Rydberg blockade on a ring of 10, at detuning Δ = 6

10 atoms are numbered around a ring, and neighbours are blockaded. No such pair may be doubly excited. In units of half the Rabi frequency, H = −Σ σˣᵢ − Δk on the allowed configurations, where k counts excited atoms and Δ = 6. Bound the lowest energy E₀.

Bounds, including those on Hψ/ψ, ⟨k⟩ and the cliques' levels, are rounded outwards (lower ones down, upper ones up) unless marked ≈. Widths come from the printed bounds.

Keeping the blockade only inside the cliques {1,2}, {3,4}, {5,6}, {7,8}, {9,10} enlarges the space, which can only lower the energy. Each clique is then a superatom whose drive grows as √size, with lowest level −(6 + √(36 + 4×2))/2 > −6.317, so E₀ ≥ −5×6.317 = −31.585.

Off-diagonal elements are ≤ 0, so E₀ ≥ min Hψ/ψ for any ψ > 0 (Barta). The N(k) configurations with k excitations leave at most F(k) atoms free to be excited. Take ψ = 3.1ᵏ. Then Hψ/ψ (last column) is lowest for an excited set that leaves the most free:
k | N | such a set | its free atoms | F | −k/3.1 − 6k − 3.1F ≥
0 | 1 | {} | {1…10} | 10 | −31
1 | 10 | {1} | {3…9} | 7 | −28.03
2 | 35 | {1,3} | {5…9} | 5 | −28.15
3 | 50 | {1,3,5} | {7,8,9} | 3 | −28.27
4 | 25 | {1,3,5,7} | {9} | 1 | −28.4
5 | 2 | {1,3,5,7,9} | {} | 0 | −31.62
So this ψ gives E₀ ≥ −31.62. From above, ψ = 14ᵏ weights the rows by N×196ᵏ, mostly k = 4 (6.0%) and k = 5 (93.9%). The unrounded weights give ⟨k⟩ ≥ 4.938, so E₀ ≤ −(6 + 2/14)⟨k⟩ ≤ −30.33.

Now let ψ be any function of k. Barta gives E₀ ≥ −30.86 if every ratio r(k) = ψ(k+1)/ψ(k) has F(k)r(k) ≤ 30.86 − 6k − k/r(k−1). Rounding each down:
  r(0) = 30.86/10 → 3.086
  r(1) = (30.86 − 6 − 1/3.086)/7 → 3.505
  r(2) = (30.86 − 12 − 2/3.505)/5 → 3.657
  r(3) = (30.86 − 18 − 3/3.657)/3 → 4.013
  r(4) = (30.86 − 24 − 4/4.013)/1 → 5.863
and finally 30.86 − 30 − 5/5.863 ≈ 0.0072 ≥ 0. This is a tridiagonal eigenproblem with squared off-diagonals (k+1)F(k) = 10, 14, 15, 12, 5. Rayleigh's upper bound replaces F(k) by its mean (k+1)N(k+1)/N(k), giving 10, 2²×35/10 ≈ 14.0, 3²×50/35 ≈ 12.9, 4²×25/50 ≈ 8.00, 5²×2/25 ≈ 2.00.

Barta's and Rayleigh's bounds, each optimized separately, with parameters counted after symmetry and widths relative to the 0.8119 that driving provably gains below −30:
  ψ(k), from the two tridiagonal eigenvalues (5 parameters): [−30.8538, −30.3530], 62%
  × a factor per free atom (6 parameters): [−30.8270, −30.7772], 6.1%
  eigenvector (all 123 configurations): [−30.8120, −30.8119]

With 6 parameters, the ψ found by minimizing ⟨H⟩ has min Hψ/ψ ≈ −236.51, while Barta's best ψ has ⟨H⟩ ≈ −30.28.

Eigenvectors also give E₀ ≥ −29.5954 at Δ = 5.75 and −32.031 at 6.25. By concavity in Δ, the ground state's ⟨k⟩ lies between 4(30.8119 − 29.5954) = 4.866 and 4(32.031 − 30.8119) = 4.8764. So a measurement finds one of the 2 maximum independent sets with probability ≥ ⟨k⟩ − 4 ≥ 0.866 (numerically 0.88).